Barta bounds for the 3sσ level of AlH¹³⁺ at R = 1.5

An electron in ℝ³ has H = −½Δ − 13/r_A − 1/r_B in atomic units, with A and B fixed 1.5 apart. With ξ = (r_A+r_B)/1.5 and η = (r_B−r_A)/1.5, 3sσ is f(ξ)g(η), where f has 2 nodes and g has no node. We enclose its energy E without any integral.

Bounds are rounded outwards (lower ones down, upper ones up). Gaps come from the printed bounds.

For E = −(8/9)p², 2r_Ar_B(H−E) acts on fg as the sum of
X = −(ξ²−1)∂² − 2ξ∂ + p²(ξ²−1) − 21ξ and Y = −(1−η²)∂² + 2η∂ + p²(1−η²) − 18η.
X's third eigenvalue α and Y's lowest β grow with p and cancel at 3sσ, so α + β ≥ 0 at some p proves E ≥ −(8/9)p². Barta's inequality, applied between the nodes, keeps them within the ranges of Xf/f and Yg/g for trial functions with the right numbers of nodes. These ratios have poles unless Xf and Yg vanish at the nodes.

From below, take p = 3.328, t = (ξ−1)/(ξ+1) in [0,1), and f = (ξ+1)^(2.1551) e^(−3.328ξ)h(t). Then Xf/f has the term (6.656×3.1551 − 21)ξ ≥ 0.0003456, and the rest is −16.4994 − 4.6445t − [t(1−t)²h″ + (1 − 11.0018t − 3.3102t²)h′]/h. Put h = (t−0.04597)(t−0.2177)exp(∫v dt) with v ≈ 0.0001 + 0.0052t, which makes Xf vanish at 0.04597 and 0.2177. That makes the rest
9.8472 − 0.0475t + 0.1063t² − 0.0088t³ + (5×10⁻⁵)t⁴ − (3×10⁻⁵)t⁵,
whose turning and end values are 9.8472 at t = 0, 9.8418 at 0.23 and 9.8971 at 1. Adding the ξ term's 0.0003456, α ≥ 9.842.
Put g = exp(∫v dη) with v = 4.5906 − 0.6885η + 0.1797η². Then Yg/g = 11.0756 − 18η − 11.0756η² − (1−η²)(20.3851 − 5.9619η + 2.1239η² − 0.2474η³ + 0.0323η⁴) + 2η(4.5906 − 0.6885η + 0.1797η²)
= −9.3095 − 2.8569η + 5.8086η² − 5.3550η³ + 2.0916η⁴ − 0.2474η⁵ + 0.0323η⁶,
whose turning and end values are 7.0824 at η = −1, −9.8360 at 0.62, −9.8352 at 0.77, −9.8367 at 0.96 and −9.8364 at 1. So β ≥ −9.837, α + β ≥ 0.005, and E ≥ −(8/9)(3.328)² ≥ −9.8450. Here and below, coefficients are shown rounded, but each step and value uses the exact ones.

From above, take p = 3.318, and f = (ξ+1)^(2.164) e^(−3.318ξ)h(t). Then Xf/f has the term (6.636×3.164 − 21)ξ ≤ −0.003696, and the rest is −16.5243 − 4.6829t − [t(1−t)²h″ + (1 − 10.944t − 3.328t²)h′]/h. Put h = (t−0.0462)(t−0.2185)exp(∫v dt) with v ≈ 0.0077 − 0.0155t, which makes Xf vanish at 0.0462 and 0.2185. That makes the rest
9.6897 + 0.1918t − 0.3203t² + 0.0251t³ + 0.0007t⁴ − 0.0002t⁵,
whose turning and end values are 9.6897 at t = 0, 9.7192 at 0.31 and 9.5868 at 1. Adding the ξ term's −0.003696, α ≤ 9.716.
Put g = exp(∫v dη) with v = 6.613 − 4.872η + 2.387η². Then Yg/g = 11.0091 − 18η − 11.0091η² − (1−η²)(38.8598 − 59.6631η + 55.3068η² − 23.2589η³ + 5.6978η⁴) + 2η(6.613 − 4.872η + 2.387η²)
= −27.8506 + 54.8891η − 37.2002η² − 31.6301η³ + 49.6091η⁴ − 23.2589η⁵ + 5.6978η⁶,
whose turning and end values are −9.7440 at η = −1, −58.8701 at −0.61, −9.7488 at 0.79, −9.8046 at 0.93 and −9.7440 at 1. So β ≤ −9.744, α + β ≤ −0.028, and E ≤ −(8/9)(3.318)² ≤ −9.785.

At p = 3.328, α's floor 9.842 becomes 0.04 with the node 0.04597 at 0.03597, −174.74 with the node 0.04597 at 0.05597, −69.45 with the node 0.2177 at 0.2077 and 6.94 with the node 0.2177 at 0.2277. At p = 3.328, β's floor −9.837 becomes −19.02 without the coefficient 4.5906, −12.32 without the coefficient −0.6885 and −10.20 without the coefficient 0.1797. Without (ξ+1)^(2.1551), Xf/f would fall like −14.344ξ and give no bound.

Tuning p, the nodes and the polynomials in the two exponents, of the listed degrees in t and η, gives these bounds on E. It starts from a fit to the finite-difference results below. The slack is how far the floors lie under α and β at the true p.
degrees | lower | upper | gap/(−E) | slack under α, β | time
2, 0 | −13.8 | −2.7 | 113% | 2×10⁻⁶, 8 | 0.1 s
2, 1 | −9.88 | −6.37 | 36% | 2×10⁻⁶, 0.08 | 0.1 s
3, 2 | −9.85 | −9.50 | 3.6% | <10⁻⁶, 0.009 | 0.1 s
3, 3 | −9.843 | −9.802 | 0.42% | <10⁻⁶, 0.002 | 0.1 s
4, 4 | −9.8415 | −9.8362 | 0.054% | <10⁻⁶, 0.0002 | 0.2 s
5, 6 | −9.84139 | −9.84113 | 0.0026% | <10⁻⁶, 1×10⁻⁵ | 0.3 s
6, 8 | −9.841450 | −9.841367 | 0.00084% | <10⁻⁶, 0.0002 | 0.4 s

Finite differences, uncertified, give E ≈ −9.84138 and α = −β ≈ 9.836, with f vanishing at t ≈ 0.046 and 0.218. At degree 3, the best Yg/g touches its floor at 0.62 (weight 0.17) and 0.93 (weight 0.83), the weights being the Lagrange multipliers of the search for the highest floor. As a distribution these have ⟨η⟩ = 0.88 and ⟨η²⟩ = 0.78, against the true 0.88 and 0.79.